Barta bounds for the odd (0,1) level of charges 1 and 1 in a plane at R = 10

An electron in ℝ² has H = −½Δ − 1/r_A − 1/r_B in atomic units, with A and B fixed 10 apart. With ξ = (r_A+r_B)/10 and η = (r_B−r_A)/10, the odd (0,1) state is y f(ξ)g(η), y being the coordinate across the axis, where f has no node and g has one node. We enclose its energy E without any integral.

Bounds are rounded outwards (lower ones down, upper ones up). Gaps come from the printed bounds.

For E = −(1/50)p², 2r_Ar_B(H−E) acts on fg as the sum of
X = −(ξ²−1)∂² − 3ξ∂ + p²(ξ²−1) − 20ξ and Y = −(1−η²)∂² + 3η∂ + p²(1−η²).
X's lowest eigenvalue α and Y's second β grow with p and cancel at this level, so α + β ≥ 0 at some p proves E ≥ −(1/50)p². Barta's inequality, applied between the nodes, keeps them within the ranges of Xf/f and Yg/g for trial functions with the right numbers of nodes. These ratios have poles unless Xf and Yg vanish at the nodes.

From below, take p = 4, t = (ξ−1)/(ξ+1) in [0,1), and f = (ξ+1)^(1) e^(−4ξ)h(t). Then Xf/f has the term (8×2.5 − 20)ξ = 0, and the rest is −9.5 − 1.5t − [t(1−t)²h″ + (1.5 − 16t − 1.5t²)h′]/h. Put h = exp(∫v dt) with v = 0.09. That makes the rest
−9.635 − 0.0681t + 0.1512t² − 0.0081t³,
whose turning and end values are −9.6350 at t = 0, −9.6428 at 0.23 and −9.5600 at 1. So α ≥ −9.643.
Put g = ηexp(∫v dη) with v = 2.82η − 0.59η³. Then Yg/g = 16 − 16η² − (1−η²)(2.82 + 6.1824η² − 3.3276η⁴ + 0.3481η⁶) + 3η(2.82η − 0.59η³) − (2.64 − 6.82η² + 1.18η⁴), the last bracket coming from differentiating the factor η. That is
10.54 − 4.0824η² + 6.56η⁴ − 3.6757η⁶ + 0.3481η⁸,
whose turning and end values are 10.5400 at η = 0, 9.6992 at ±0.73, 9.7343 at ±0.91 and 9.6900 at ±1. So β ≥ 9.690, α + β ≥ 0.047, and E ≥ −(1/50)(4)² ≥ −0.3200. Here and below, coefficients are shown rounded, but each step and value uses the exact ones.

From above, take p = 3.96, and f = (ξ+1)^(1.02) e^(−3.96ξ)h(t). Then Xf/f has the term (7.92×2.52 − 20)ξ ≤ −0.0416, and the rest is −9.6084 − 1.5504t − [t(1−t)²h″ + (1.5 − 15.8t − 1.54t²)h′]/h. Put h = exp(∫v dt) with v = 0.09. That makes the rest
−9.7434 − 0.1365t + 0.1548t² − 0.0081t³,
whose turning and end values are −9.7434 at t = 0, −9.7742 at 0.46 and −9.7332 at 1. Adding the ξ term's −0.0416, α ≤ −9.774.
Put g = ηexp(∫v dη) with v = 2.98η − 0.83η³. Then Yg/g = 15.6816 − 15.6816η² − (1−η²)(2.98 + 6.3904η² − 4.9468η⁴ + 0.6889η⁶) + 3η(2.98η − 0.83η³) − (2.96 − 7.62η² + 1.66η⁴)
= 9.7416 − 2.532η² + 7.1872η⁴ − 5.6357η⁶ + 0.6889η⁸,
whose turning and end values are 9.7416 at η = 0, 9.4723 at ±0.49, 9.7266 at ±0.86 and 9.4500 at ±1. So β ≤ 9.742, α + β ≤ −0.032, and E ≤ −(1/50)(3.96)² ≤ −0.3136.

At p = 4, α's floor −9.643 becomes −11.00 without the coefficient 0.09. At p = 4, β's floor 9.690 becomes 1.23 without the coefficient 2.82 and 8.98 without the coefficient −0.59. Without (ξ+1)^(1), Xf/f would fall like −8ξ and give no bound.

Tuning p and the polynomials in the two exponents, of the listed degrees in t and η, gives these bounds on E. It starts from a fit to the finite-difference results below. The slack is how far the floors lie under α and β at the true p.
degrees | lower | upper | gap/(−E) | slack under α, β | time
0, 0 | −0.680 | −0.199 | 151% | 1, 7 | 6 ms
0, 2 | −0.352 | −0.290 | 20% | 1, 0.3 | 40 ms
1, 4 | −0.3187 | −0.3150 | 1.2% | 0.0007, 0.05 | 90 ms
1, 6 | −0.31769 | −0.31690 | 0.25% | 0.0007, 0.006 | 70 ms
2, 8 | −0.317559 | −0.317488 | 0.022% | 5×10⁻⁵, 0.001 | 90 ms
3, 12 | −0.3175305 | −0.3175288 | 0.00054% | <10⁻⁶, 3×10⁻⁵ | 0.1 s
4, 16 | −0.317529758 | −0.317529717 | 1.3×10⁻⁵% | <10⁻⁶, <10⁻⁶ | 0.2 s

Finite differences, uncertified, give E ≈ −0.317530 and α = −β ≈ −9.703.